N-representability conditions along a potential curve: starting from 5 electrons in 5 orbitals of the cyclopropylmethyl radical

We compare three geometries.
A. The cyclopropylmethyl radical (C₄H₇, SMILES [CH2]C1CC1, with its heavy atoms numbered from the left). Bond lengths in Å: C3–C4 1.49; C4–H11 1.08.
B. The cyclopropylmethyl radical, with its C3–C4 bond stretched from 1.49 to 1.70 Å. Bond lengths in Å: C4–H11 1.07.
C. The cyclopropylmethyl radical, with its C3–C4 bond stretched from 1.49 to 2.30 Å. Bond lengths in Å: C4–H11 1.07.

We keep 5 electrons in 5 atom-centred combinations of ROHF/6-31G orbitals of the doublet, and freeze the other 26. They are 1 = sp(C4→H11), 2 = s(H11), 3 = sp(C3→C4), 4 = sp(C4→C3), 5 = p(C1). At C, 3 = p(C3→C4) and 4 = p(C4→C3).

H = Σ h_pq E_pq + ½ Σ (pq|rs)(E_pq E_rs − δ_qr E_ps), where E_pq = a_p†a_q + b_p†b_q, and a and b annihilate up and down electrons. Our bounds are for this finite model, defined by these rounded integrals, with h_pq = h_qp, (pq|rs) = (qp|rs) = (rs|pq) and all others zero. Repulsion integrals under 5 were replaced by their mean field. All energies are in millihartree. H leaves out the nuclear repulsion and the frozen electrons' energy, which change with the geometry, so only the gaps can be compared between geometries. Each integral is given at A/B/C.
h11 = −2130/−2071/−1952, h22 = −1671/−1654/−1608, h33 = −1711/−1559/−1253, h44 = −2078/−1970/−1745, h55 = −1168/−1169/−1180, h12 = −423/−434/−442, h13 = −36/−31/−3, h14 = −133/−120/−27, h15 = −14/−11/−7, h23 = −42/−29/−13, h24 = −40/−31/−26, h25 = 7/5/10, h34 = −423/−264/−54, h35 = 15/18/15, h45 = −5/−8/−24
(11|11) = 808/809/808, (11|22) = 498/501/500, (11|33) = 359/318/238, (11|44) = 647/628/587, (11|55) = 217/214/217, (22|22) = 819/822/820, (22|33) = 250/233/198, (22|44) = 378/377/369, (22|55) = 192/190/190, (33|33) = 768/699/557, (33|44) = 468/398/256, (33|55) = 214/209/201, (44|44) = 767/699/568, (44|55) = 214/209/213, (55|55) = 511/522/540
(12|12) = 14/14/14, (14|14) = 69/69/65, (24|24) = 6/6/5, (34|34) = 13/10/6
(11|13) = 19/11/0, (11|14) = 20/16/0, (11|15) = 5/6/6, (11|24) = 7/0/0, (11|34) = −11/−16/−26, (11|35) = −9/−9/−9, (11|45) = 0/0/8, (22|12) = 22/22/22, (22|13) = 12/8/0, (22|14) = 17/13/5, (22|24) = −20/−17/6, (22|34) = 0/0/−7, (33|12) = −7/−5/0, (33|13) = −21/−12/0, (33|14) = 21/25/19, (33|23) = −7/0/0, (33|24) = 15/13/6, (33|34) = 11/0/−15, (33|35) = −9/−8/0, (33|45) = 11/10/6, (44|12) = −20/−16/−9, (44|13) = 6/6/0, (44|14) = 30/33/0, (44|24) = 20/15/0, (44|34) = 11/0/−19, (44|35) = −11/−10/−8, (44|45) = 9/8/7, (55|35) = 0/5/5, (55|45) = 0/−5/−7
(12|14) = 5/0/0, (13|14) = 0/−5/−6, (14|24) = 0/0/5, (14|34) = 7/6/0, (14|45) = 0/0/6

We want one set of conditions that bounds the energy E of the lowest doublet well at all three geometries. Which are needed where? The variational 2-RDM (two-electron reduced density matrix) lower bound, or bootstrap, is a semidefinite program. Its unknowns are the one- and two-body moments (expectation values), and it minimizes ⟨H⟩ under conditions that the true state meets. The moments that it finds, the minimizer, need not be those of any state. They can be taken real, and averaged over spin rotations. For an open shell, averaging over rotations makes the program smaller but the bound weaker. We start with the sum rules ⟨N⟩ = 5, ⟨E_pq N⟩ = 5⟨E_pq⟩ and ⟨S²⟩ = ¾, and with ⟨O†O⟩ ≥ 0 for every O that removes two electrons (the P condition), adds two (Q) or moves one (G). At each step we try further conditions, going on to larger ones, up to a limit, if none gains much. We shortlist them by their results, and from that list keep the cheapest that lowers the largest gap at least nine tenths as much as the best.

For orbital 1, say, α1 = a1†a1, β1 = b1†b1, α1′ = 1 − α1, n1 = E11, q1 = n1 − 1, and S1 is its spin. Numbers are computed in floating point unless they are called proved. Proved bounds are rounded outwards. Unproved energies and gains can be off by 1 in their last digit, as we round them so that they add up. Working uses the printed numbers, an expectation value given without working uses the unrounded moments, and a 0 may be a small number rounded.

The upper bounds come from trial states. Their main configurations are given as the number of electrons in each orbital, with their weights rounded down.
At A, the lowest doublet eigenvector is at −6786.830, with 11111 34.0%, 20111 15.5%, 11021 12.0%, 11201 11.7%, 02111 8.9%, 20201 6.1%.
At B, the lowest doublet eigenvector is at −6340.976, with 11111 36.4%, 20111 16.8%, 11021 10.8%, 11201 10.4%, 02111 9.6%, 20201 5.7%.
At C, the lowest doublet eigenvector is at −5638.936, with 11111 46.0%, 20111 21.0%, 02111 12.2%, 11021 5.9%, 11201 5.6%, 20201 3.4%.

Step 1. P, Q and G leave gaps of 1.012, 1.320 and 2.485.

We look at A. We show a few of the moments, rounded, in units of 10⁻⁵. We mostly pick ones that differ a lot from the trial state's, or that a test below depends on.
moment | meaning | trial state | minimizer
S1·S2 | spin correlation of sp(C4→H11) and s(H11) | −43427 | −43639
S1·S5 | spin correlation of sp(C4→H11) and p(C1) | −12 | −304
S2·S5 | spin correlation of s(H11) and p(C1) | 12 | 362
S3·S5 | spin correlation of sp(C3→C4) and p(C1) | 2 | −309
E53 | an electron from sp(C3→C4) to p(C1) | 2082 | 2155
E41² | a pair from sp(C4→H11) to sp(C4→C3) | −655 | −1045
E41E32 | electrons from sp(C4→H11) to sp(C4→C3) and from s(H11) to sp(C3→C4) | 825 | 1348
Against the trial state, the minimizer changes the terms of H that move no electrons by −1.77. Among the others, it saves most on moving a pair from sp(C4→H11) to sp(C4→C3) (−0.27).

To find the numbered tests, we scan thousands of simple inequalities at the minimizer, and pick a few that it breaks, favouring short ones with a large estimated gain.

Erdahl's T2 condition is ⟨O†O + OO†⟩ ≥ 0 for any sum O of products of a creator followed by two annihilators. The three-body terms cancel.
(1) This tests the amplitude for moving two electrons from sp(C4→H11) and s(H11) to sp(C3→C4) and sp(C4→C3) with the T2 operators u = b1†a1a2, v = b1†a3a4 and w = b4†a2a4, writing (u,v) for ⟨u†v + vu†⟩.
(u,u) = ⟨α1β1′α2 + α1′β1α2′⟩ = ⟨β1 − α1β1 + α1α2 − β1α2⟩ = 55649 − 26546 + 14 − 29106 = 11
(v,v) = ⟨β1′α3α4 + β1α3′α4′⟩ = ⟨β1 − β1α3 − β1α4 + α3α4⟩ = 55649 − 28796 − 26879 + 50 = 24
(w,w) = ⟨α2α4β4′ + α2′α4′β4⟩ = ⟨β4 + α2α4 − α2β4 − α4β4⟩ = 50034 + 22323 − 23158 − 20581 = 28618
(u,v) = ⟨a3†a4†a2a1⟩ = 3
(u,w) = ⟨a1†b4†b1a4⟩ = −835
(v,w) = ⟨−a3†b4†b1a2⟩ = −677
For O = 20u + 10v + w, (O,O) = 400(11) + 100(24) + 28618 + 400(3) + 40(−835) + 20(−677) = −10322, which is impossible. The trial state gives 18868. Mixing in 10322/29190 ≈ 35% of the trial state would repair it, so alone it can close at most that much of the gap.

We look at B. The unit is now 10⁻⁴.
moment | meaning | trial state | minimizer
S1·S2 | spin correlation of sp(C4→H11) and s(H11) | −4324 | −4355
S1·S4 | spin correlation of sp(C4→H11) and sp(C4→C3) | 131 | 165
S2·S5 | spin correlation of s(H11) and p(C1) | 0 | 50
S3·S5 | spin correlation of sp(C3→C4) and p(C1) | 0 | −43
E41² | a pair from sp(C4→H11) to sp(C4→C3) | −72 | −108
Against the trial state, the minimizer changes the terms of H that move no electrons by −2.34. Among the others, it saves most on moving a pair from sp(C4→H11) to sp(C4→C3) (−0.25), then two electrons from sp(C4→H11) to sp(C3→C4) and sp(C4→C3) (−0.08).

T1 is like T2, but for products of three annihilators.
(2) This tests the amplitude for moving two electrons from sp(C4→H11) and sp(C3→C4) to s(H11) and sp(C4→C3) with the T1 operators u = a1a2b4, v = a1b1a3 and w = b1a2a4.
(u,u) = ⟨α1α2β4 + α1′α2′β4′⟩ = ⟨1 − α1 − α2 − β4 + α1α2 + α1β4 + α2β4⟩ = 0
(v,v) = ⟨α1β1α3 + α1′β1′α3′⟩ = ⟨1 − α1 − β1 − α3 + α1β1 + α1α3 + β1α3⟩ = 2222
(w,w) = ⟨β1α2α4 + β1′α2′α4′⟩ = ⟨1 − β1 − α2 − α4 + β1α2 + β1α4 + α2α4⟩ = 2793
(u,v) = ⟨−a2†b4†b1a3⟩ = −74
(u,w) = ⟨−a1†b4†b1a4⟩ = 110
(v,w) = ⟨−a2†a4†a3a1⟩ = −2422
For O = 9u − v − w, (O,O) = 81(0) + 2222 + 2793 − 18(−74) − 18(110) + 2(−2422) = −477, which is impossible. The trial state gives 151.

We look at C. The unit is now 10⁻⁵.
moment | meaning | trial state | minimizer
S1·S3 | spin correlation of sp(C4→H11) and p(C3→C4) | −2437 | −3079
S1·S4 | spin correlation of sp(C4→H11) and p(C4→C3) | 2239 | 3027
S3·S5 | spin correlation of p(C3→C4) and p(C1) | 247 | 2601
S4·S5 | spin correlation of p(C4→C3) and p(C1) | −248 | −2025
E51 | an electron from sp(C4→H11) to p(C1) | 711 | 706
Against the trial state, the minimizer changes the terms of H that move no electrons by −4.12. Among the others, it saves most on moving an electron from sp(C4→H11) to p(C1) (−0.36), then two electrons from sp(C4→H11) to p(C3→C4) and p(C4→C3) (−0.29), then two electrons from sp(C4→H11) and s(H11) to p(C4→C3) (−0.15).

(3) X = α1 + α2 + α3 − 1 takes integer values, so X(X − 1) ≥ 0.
⟨½X(X − 1)⟩ = ⟨1 − α1 − α2 − α3 + α1α2 + α1α3 + α2α3⟩ = 100000 − 55873 − 44136 − 50097 + 48 + 27450 + 22585 = −23, which is impossible. The trial state gives 4.3. So alone it can close at most 23/27.3 ≈ 84% of the gap.

(4) This tests the amplitude for moving two electrons from sp(C4→H11) to p(C3→C4) and p(C4→C3) with the T2 operators u = a4†a1a2, v = b1†a2b3 and w = b4†b1a2.
(u,u) = ⟨α1α2α4′ + α1′α2′α4⟩ = ⟨α4 + α1α2 − α1α4 − α2α4⟩ = 75
(v,v) = ⟨β1′α2β3 + β1α2′β3′⟩ = ⟨β1 − β1α2 − β1β3 + α2β3⟩ = 19846
(w,w) = ⟨β1α2β4′ + β1′α2′β4⟩ = ⟨β4 + β1α2 − β1β4 − α2β4⟩ = 27234
(u,v) = ⟨−a4†b3†b1a1⟩ = −1565
(u,w) = ⟨a1†b4†b1a4⟩ = −2018
(v,w) = 0
For O = 17u + v + w, (O,O) = 289(75) + 19846 + 27234 + 34(−1565) + 34(−2018) + 2(0) = −53067, which is impossible. The trial state gives 37480. So alone it can close at most 53067/90547 ≈ 59% of the gap.

Braces limit O to some orbitals. Three sets in braces give the orbitals for each of O's three factors. Doublet or quartet limits O to that spin. We can ask that a few orbitals have a positive reduced density matrix, with only the electron numbers and spins that the other orbitals can complete. Its higher moments are new unknowns, shared with any other condition on those orbitals.
A condition's cost is its number of Lagrange multipliers: one for an equation or inequality, and r(r + 1)/2 for each spin block with r rows, which makes 1000 for P, Q and G. Its gain is the rise in the bound when we add it and solve again.
To search for good orbitals for a type of condition, we estimate the gains of many choices at one geometry, solve with up to three of the most promising, and list the best at that geometry. Other candidates may just take the orbitals of a numbered test. In all we solve with 22 conditions, and list 13.
condition | cost | gain at A | gain at B | gain at C | largest gap
(1) alone | 1 | 0.072 | 0.224 | 0.019 | 2.466
(4) alone | 1 | 0.000 | 0.005 | 0.204 | 2.281
(3) alone | 1 | 0.000 | 0.000 | 0.021 | 2.464
(1) with any coefficients | 6 | 0.088 | 0.237 | 0.155 | 2.330
(2) with any coefficients | 6 | 0.132 | 0.400 | 0.450 | 2.035
(4) with any coefficients | 6 | 0.031 | 0.111 | 0.222 | 2.263
(3) for every choice of orbitals | 10 | 0.000 | 0.000 | 0.023 | 2.462
density matrix of {1,2} | 15 | 0.000 | 0.003 | 0.000 | 2.485
T1 on {1}{1,2}{3,4} | 24 | 0.325 | 0.518 | 0.761 | 1.724
doublet T1 on {1}{1,2}{1,3,4} | 28 | 0.327 | 0.550 | 0.606 | 1.879
quartet T2 on {1,2,3} | 45 | 0.091 | 0.259 | 0.325 | 2.160
quartet T2 on {1,4}†{1,3,4}{2,3,4} | 78 | 0.502 | 0.771 | 0.761 | 1.724
doublet T2 on {2,3,4}†{1,2}{1,2} | 78 | 0.234 | 0.324 | 0.523 | 1.962
We keep T1 on {1}{1,2}{3,4}, and the gaps become 0.687, 0.802 and 1.724.

Step 2. The largest gap is at C. The unit is now 10⁻⁴.
moment | meaning | trial state | minimizer
S1·S2 | spin correlation of sp(C4→H11) and s(H11) | −4314 | −4336
S1·S5 | spin correlation of sp(C4→H11) and p(C1) | 0 | 58
S2·S4 | spin correlation of s(H11) and p(C4→C3) | −241 | −266
S4·S5 | spin correlation of p(C4→C3) and p(C1) | −25 | −116
E51 | an electron from sp(C4→H11) to p(C1) | 71 | 98

(5) This tests the amplitude for moving an electron from sp(C4→H11) to p(C1) with the T1 operators u = a1a2a4 and v = a2a4a5.
(u,u) = ⟨α1α2α4 + α1′α2′α4′⟩ = ⟨1 − α1 − α2 − α4 + α1α2 + α1α4 + α2α4⟩ = 0
(v,v) = ⟨α2α4α5 + α2′α4′α5′⟩ = ⟨1 − α2 − α4 − α5 + α2α4 + α2α5 + α4α5⟩ = 2407
(u,v) = ⟨−a5†a1 + a5†a1α2 + a5†a1α4⟩ = 120
For O = 20u − v, (O,O) = 400(0) + 2407 − 40(120) = −2393, which is impossible. The trial state gives 1346.

(6) This tests the amplitude for moving two electrons from sp(C4→H11) and s(H11) to p(C3→C4) and p(C4→C3) with the T2 operators u = b4†a1a2, v = b1†a1a3 and w = b3†a1a4.
(u,u) = ⟨α1α2β4′ + α1′α2′β4⟩ = ⟨β4 + α1α2 − α1β4 − α2β4⟩ = 5000 + 6 − 2658 − 2345 = 3
(v,v) = ⟨α1β1′α3 + α1′β1α3′⟩ = ⟨β1 − α1β1 + α1α3 − β1α3⟩ = 5584 − 2683 + 2755 − 2929 = 2727
(w,w) = ⟨α1β3′α4 + α1′β3α4′⟩ = ⟨β3 − α1β3 + α1α4 − β3α4⟩ = 5002 − 2929 + 2822 − 3973 = 922
(u,v) = ⟨−a3†b4†b1a2⟩ = −102
(u,w) = ⟨−a4†b4†b3a2⟩ = −60
(v,w) = ⟨−a4†b1†b3a3⟩ = −16
For O = 20u + v + w, (O,O) = 400(3) + 2727 + 922 + 40(−102) + 40(−60) + 2(−16) = −1663, which is impossible. The trial state gives 1846. So alone it can close at most 1663/3509 ≈ 47% of the gap.

We solve with 19 conditions, and list 9.
condition | cost | gain at A | gain at B | gain at C | largest gap
(6) alone | 1 | 0.000 | 0.000 | 0.047 | 1.677
(5) with any coefficients | 3 | 0.000 | 0.000 | 0.225 | 1.499
density matrix of {1,2} | 15 | 0.000 | 0.000 | 0.000 | 1.724
quartet T2 on {1,3,4}†{1,3}{2,3} | 45 | 0.012 | 0.159 | 0.353 | 1.371
quartet T2 on {1,2,4} | 45 | 0.000 | 0.075 | 0.194 | 1.530
doublet T1 on {1,4}{1,4}{2,3,4} | 55 | 0.229 | 0.252 | 0.421 | 1.303
(5) for every choice of orbitals | 60 | 0.000 | 0.005 | 0.118 | 1.606
quartet T2 on {1,2,3,4}†{1,4}{2,4} | 78 | 0.033 | 0.170 | 0.415 | 1.309
doublet T2 on {1,2,3}†{3,4}{3,4} | 78 | 0.002 | 0.021 | 0.151 | 1.573
We keep doublet T1 on {1,4}{1,4}{2,3,4}, and the gaps become 0.458, 0.550 and 1.303.

Step 3. The largest gap is at C.
moment | meaning | trial state | minimizer
S2·S4 | spin correlation of s(H11) and p(C4→C3) | −241 | −276
S3·S5 | spin correlation of p(C3→C4) and p(C1) | 25 | 229
S4·S5 | spin correlation of p(C4→C3) and p(C1) | −25 | −248
E51 | an electron from sp(C4→H11) to p(C1) | 71 | 108
E41E54 | electrons from sp(C4→H11) to p(C4→C3) and from p(C4→C3) to p(C1) | −75 | −518

(7) This tests the amplitude for moving an electron from sp(C4→H11) to p(C1) with the T1 operators u = a4a5b5, v = a1b4a5 and w = b1a4a5.
(u,u) = ⟨α4α5β5 + α4′α5′β5′⟩ = ⟨1 − α4 − α5 − β5 + α4α5 + α4β5 + α5β5⟩ = 4
(v,v) = ⟨α1β4α5 + α1′β4′α5′⟩ = ⟨1 − α1 − β4 − α5 + α1β4 + α1α5 + β4α5⟩ = 2454
(w,w) = ⟨β1α4α5 + β1′α4′α5′⟩ = ⟨1 − β1 − α4 − α5 + β1α4 + β1α5 + α4α5⟩ = 2270
(u,v) = ⟨−a4†b5†b4a1⟩ = 151
(u,w) = ⟨−b5†b1 + b5†b1α4 + b5†b1α5⟩ = −111
(v,w) = ⟨−a1†b4†b1a4⟩ = 169
For O = 20u − v + w, (O,O) = 400(4) + 2454 + 2270 − 40(151) + 40(−111) − 2(169) = −4494, which is impossible. The trial state gives 3456. So alone it can close at most 4494/7950 ≈ 57% of the gap.

(8) This tests the amplitude for moving an electron from sp(C4→H11) to p(C1) with the T2 operators u = b4†a1a2, v = b4†a1a3 and w = b4†a2a5.
(u,u) = ⟨α1α2β4′ + α1′α2′β4⟩ = ⟨β4 + α1α2 − α1β4 − α2β4⟩ = 5004 + 8 − 2657 − 2350 = 5
(v,v) = ⟨α1α3β4′ + α1′α3′β4⟩ = ⟨β4 + α1α3 − α1β4 − α3β4⟩ = 5004 + 2746 − 2657 − 3971 = 1122
(w,w) = ⟨α2β4′α5 + α2′β4α5′⟩ = ⟨β4 − α2β4 + α2α5 − β4α5⟩ = 5004 − 2350 + 2199 − 2584 = 2269
(u,v) = ⟨a3†a2α1 − a3†a2β4⟩ = 77 − 8 = 69
(u,w) = ⟨−a5†a1α2 + a5†a1β4⟩ = −70 + (−43) = −113
(v,w) = ⟨a2†a5†a3a1⟩ = 50
For O = 20u − v + w, (O,O) = 400(5) + 1122 + 2269 − 40(69) + 40(−113) − 2(50) = −1989, which is impossible. The trial state gives 2116.

We solve with 31 conditions, and list 12. From a long list like this one we also drop some at random, but never the best of all at that geometry.
condition | cost | gain at A | gain at B | gain at C | largest gap
(7) alone | 1 | 0.000 | 0.000 | 0.062 | 1.241
(8) with any coefficients | 6 | 0.000 | 0.000 | 0.101 | 1.202
T1 on {4}{5}{1,5} | 7 | 0.000 | 0.000 | 0.069 | 1.234
quartet T2 on {1,3,4} | 45 | 0.010 | 0.019 | 0.000 | 1.303
T2 on {4}†{1,5}{2,3} | 46 | 0.000 | 0.000 | 0.101 | 1.202
doublet T2 on {1,2,5}†{3,4}{3,4} | 78 | 0.014 | 0.009 | 0.052 | 1.251
doublet T2 on {1,2,4}†{3,4}{3,4} | 78 | 0.008 | 0.008 | 0.052 | 1.251
doublet T1 on {3,5}{4,5}{1,3,5} | 91 | 0.003 | 0.007 | 0.217 | 1.086
density matrix of {1,2,4} | 103 | 0.034 | 0.100 | 0.196 | 1.107
doublet T2 on {2,3,4,5}†{5}{1,4,5} | 210 | 0.000 | 0.000 | 0.103 | 1.200
T1 on {1,2,4,5} | 220 | 0.029 | 0.040 | 0.471 | 0.832
quartet T2 on {1,2,4}†{2,4}{1,3,4,5} | 231 | 0.144 | 0.178 | 0.448 | 0.855
We keep T1 on {1,2,4,5}, and the gaps become 0.429, 0.510 and 0.832.

Step 4. The largest gap is at C.
moment | meaning | trial state | minimizer
S3·S5 | spin correlation of p(C3→C4) and p(C1) | 25 | 267
S4·S5 | spin correlation of p(C4→C3) and p(C1) | −25 | −267
E54 | an electron from p(C4→C3) to p(C1) | 119 | 198
E53q1 | an electron from p(C3→C4) to p(C1), times excess electrons in sp(C4→H11) | 49 | 97
E53q2 | an electron from p(C3→C4) to p(C1), times excess electrons in s(H11) | −48 | −26

(9) This tests the amplitude for moving an electron from p(C3→C4) to p(C1) with the T2 operators u = b3†a1a2, v = b5†a1a2 and w = b3†a3a4.
(u,u) = ⟨α1α2β3′ + α1′α2′β3⟩ = ⟨β3 + α1α2 − α1β3 − α2β3⟩ = 4994 + 9 − 2922 − 2077 = 4
(v,v) = ⟨α1α2β5′ + α1′α2′β5⟩ = ⟨β5 + α1α2 − α1β5 − α2β5⟩ = 5003 + 9 − 2786 − 2216 = 10
(w,w) = ⟨α3β3′α4 + α3′β3α4′⟩ = ⟨β3 − α3β3 + α3α4 − β3α4⟩ = 4994 − 1014 + 11 − 3969 = 22
(u,v) = ⟨b5†b3 − b5†b3α1 − b5†b3α2⟩ = 100 − 73 − 48 = −21
(u,w) = ⟨a3†a4†a2a1⟩ = 6
(v,w) = 0
For O = 4u + 3v − w, (O,O) = 16(4) + 9(10) + 22 + 24(−21) − 8(6) − 6(0) = −376, which is impossible. The trial state gives 134. So alone it can close at most 376/510 ≈ 74% of the gap.

(10) This tests the amplitude for moving an electron from p(C3→C4) to p(C1) with the T1 operators u = a3a4b5 and v = a4a5b5.
(u,u) = ⟨α3α4β5 + α3′α4′β5′⟩ = ⟨1 − α3 − α4 − β5 + α3α4 + α3β5 + α4β5⟩ = 10000 − 4994 − 5001 − 5003 + 11 + 2409 + 2589 = 11
(v,v) = ⟨α4α5β5 + α4′α5′β5′⟩ = ⟨1 − α4 − α5 − β5 + α4α5 + α4β5 + α5β5⟩ = 10000 − 5001 − 5003 − 5003 + 2411 + 2589 + 14 = 7
(u,v) = ⟨a5†a3 − a5†a3α4 − a5†a3β5⟩ = 100 − 3 − 47 = 50
For O = u − v, (O,O) = 11 + 7 − 2(50) = −82, which is impossible. The trial state gives 9.8.

We solve with 14 conditions, and list 10.
condition | cost | gain at A | gain at B | gain at C | largest gap
(9) alone | 1 | 0.000 | 0.000 | 0.029 | 0.803
(10) with any coefficients | 3 | 0.000 | 0.001 | 0.104 | 0.728
(9) with any coefficients | 6 | 0.000 | 0.000 | 0.032 | 0.800
T1 on {4}{5}{3,5} | 7 | 0.000 | 0.002 | 0.117 | 0.715
density matrix of {1,3,4} | 103 | 0.067 | 0.100 | 0.148 | 0.684
density matrix of {1,2,3} | 103 | 0.067 | 0.145 | 0.140 | 0.692
density matrix of {2,3,4} | 103 | 0.054 | 0.081 | 0.198 | 0.634
quartet T2 on {1,4}†{1,2,5}{1,2,3,4} | 171 | 0.035 | 0.084 | 0.218 | 0.614
density matrices of {1,2,4} and {3,4,5} | 206 | 0.041 | 0.120 | 0.290 | 0.542
doublet T1 on {1,2,3,4} | 210 | 0.200 | 0.241 | 0.256 | 0.576
We keep the density matrices of {1,2,4} and {3,4,5}, and the gaps become 0.388, 0.390 and 0.542.

Step 5. The largest gap is at C. The unit is now 10⁻⁵.
moment | meaning | trial state | minimizer
q1q4 | excess electrons in sp(C4→H11) times excess electrons in p(C4→C3) | −1824 | −2079
S3·S5 | spin correlation of p(C3→C4) and p(C1) | 247 | 2032
S4·S5 | spin correlation of p(C4→C3) and p(C1) | −248 | −2059
E51 | an electron from sp(C4→H11) to p(C1) | 711 | 1150
E21E32 | electrons from sp(C4→H11) to s(H11) and from s(H11) to p(C3→C4) | 2177 | 2419

(11) This tests the amplitude for moving an electron from sp(C4→H11) to p(C3→C4) with the T1 operators u = a1a2a4 and v = a2a3a4.
(u,u) = ⟨α1α2α4 + α1′α2′α4′⟩ = ⟨1 − α1 − α2 − α4 + α1α2 + α1α4 + α2α4⟩ = 9
(v,v) = ⟨α2α3α4 + α2′α3′α4′⟩ = ⟨1 − α2 − α3 − α4 + α2α3 + α2α4 + α3α4⟩ = 27
(u,v) = ⟨a3†a1 − a3†a1α2 − a3†a1α4⟩ = 54
For O = u − v, (O,O) = 9 + 27 − 2(54) = −72, which is impossible. The trial state gives 18.6. So alone it can close at most 72/90.6 ≈ 79% of the gap.

We solve with 11 conditions, and list 7.
condition | cost | gain at A | gain at B | gain at C | largest gap
(11) alone | 1 | 0.000 | 0.001 | 0.010 | 0.532
(11) with any coefficients | 3 | 0.000 | 0.002 | 0.011 | 0.531
quartet T2 on {2,3,4} | 45 | 0.000 | 0.001 | 0.007 | 0.535
doublet T1 on {3,4}{3,4}{1,2,4} | 55 | 0.018 | 0.020 | 0.097 | 0.445
quartet T2 on {1,3,4}†{1,3,4}{2,3,4} | 171 | 0.101 | 0.096 | 0.058 | 0.484
quartet T2 on {3,4,5}†{1,2,3}{2,3,4} | 171 | 0.040 | 0.058 | 0.078 | 0.464
density matrices of {1,3,4} and {2,3,4} | 206 | 0.146 | 0.164 | 0.221 | 0.321
We keep the density matrices of {1,3,4} and {2,3,4}, and the gaps become 0.242, 0.226 and 0.321.

Step 6. The largest gap is at C. The unit is now 10⁻⁴.
moment | meaning | trial state | minimizer
S3·S5 | spin correlation of p(C3→C4) and p(C1) | 25 | 174
S4·S5 | spin correlation of p(C4→C3) and p(C1) | −25 | −172
E54 | an electron from p(C4→C3) to p(C1) | 119 | 159
E41E54 | electrons from sp(C4→H11) to p(C4→C3) and from p(C4→C3) to p(C1) | −75 | −178
E52E34 | electrons from s(H11) to p(C1) and from p(C4→C3) to p(C3→C4) | −103 | 147

(12) This tests the amplitude for moving two electrons from sp(C4→H11) and p(C3→C4) to s(H11) and p(C4→C3) with the T1 operators u = a1a2a4, v = a1a3a5 and w = a2a4a5.
(u,u) = ⟨α1α2α4 + α1′α2′α4′⟩ = ⟨1 − α1 − α2 − α4 + α1α2 + α1α4 + α2α4⟩ = 1
(v,v) = ⟨α1α3α5 + α1′α3′α5′⟩ = ⟨1 − α1 − α3 − α5 + α1α3 + α1α5 + α3α5⟩ = 2524
(w,w) = ⟨α2α4α5 + α2′α4′α5′⟩ = ⟨1 − α2 − α4 − α5 + α2α4 + α2α5 + α4α5⟩ = 2398
(u,v) = ⟨a3†a5†a4a2⟩ = −25
(u,w) = ⟨−a5†a1 + a5†a1α2 + a5†a1α4⟩ = 36
(v,w) = ⟨a2†a4†a3a1⟩ = 2035
For O = 20u + v − w, (O,O) = 400(1) + 2524 + 2398 + 40(−25) − 40(36) − 2(2035) = −1188, which is impossible. The trial state gives 926.

We solve with 31 conditions, and list 12.
condition | cost | gain at A | gain at B | gain at C | largest gap
(12) with any coefficients | 6 | 0.000 | 0.000 | 0.007 | 0.314
quartet T2 on {1,2,3} | 45 | 0.000 | 0.000 | 0.003 | 0.318
density matrix of {1,2,3} | 103 | 0.019 | 0.034 | 0.037 | 0.284
density matrix of {1,4,5} | 103 | 0.000 | 0.000 | 0.038 | 0.283
T1 on {1,4}{2,3}{4,5} | 126 | 0.002 | 0.001 | 0.045 | 0.276
doublet T1 on {4}{1,2,3,4}{1,2,4,5} | 171 | 0.022 | 0.026 | 0.084 | 0.237
density matrices of {1,2,3} and {1,4,5} | 206 | 0.019 | 0.034 | 0.069 | 0.252
T1 on {1,3,4,5} | 220 | 0.011 | 0.019 | 0.058 | 0.263
quartet T2 on {1,2,3,4,5}†{1,3,4}{2,3,4} | 465 | 0.122 | 0.122 | 0.098 | 0.223
density matrix of {1,2,4,5} | 750 | 0.163 | 0.151 | 0.227 | 0.094
doublet T1 | 820 | 0.208 | 0.184 | 0.220 | 0.101
all of T1 | 875 | 0.209 | 0.186 | 0.225 | 0.096
We keep the density matrix of {1,2,4,5}, and the gaps become 0.079, 0.075 and 0.094.

T2′ extends T2 by letting each of its two squares add its own single annihilators, on any of the same orbitals, to O.
The non-parallelity error, the largest gap less the smallest, has gone from 1.473 to 0.019. For comparison, P, Q and G would leave 0.047, 0.069 and 0.199 with all of T1 at a cost of 875, or 0.003, 0.006 and 0.019 with all of T2′ at a cost of 10455.

For the member of the multiplet with Sz = S, which S₊ annihilates, instead of the average over rotations, P, Q and G alone would cost 2795 and leave an energy gap of 0.895 at A, 1.212 at B and 2.106 at C.

For the conditions that we kept, the Lagrange multipliers write H as a constant plus terms with nonnegative expectation values (a sum-of-squares certificate, too long to print). Rounding them and the trial states, checking in exact arithmetic and rounding the result outwards proves −6786.910 ≤ E(A) ≤ −6786.830, −6341.051 ≤ E(B) ≤ −6340.975 and −5639.030 ≤ E(C) ≤ −5638.935.
Evaluating the certificate in the trial state shows where the remaining gap at C is, rounded so as to add up: 0.003 in P, 0.008 in Q, 0.045 in G, 0.005 in doublet T1 on {1,4}{1,4}{2,3,4}, 0.017 in the density matrices of {1,2,4} and {3,4,5}, 0.011 in the density matrices of {1,3,4} and {2,3,4} and 0.005 in the density matrix of {1,2,4,5}. The other conditions have under 0.001 each.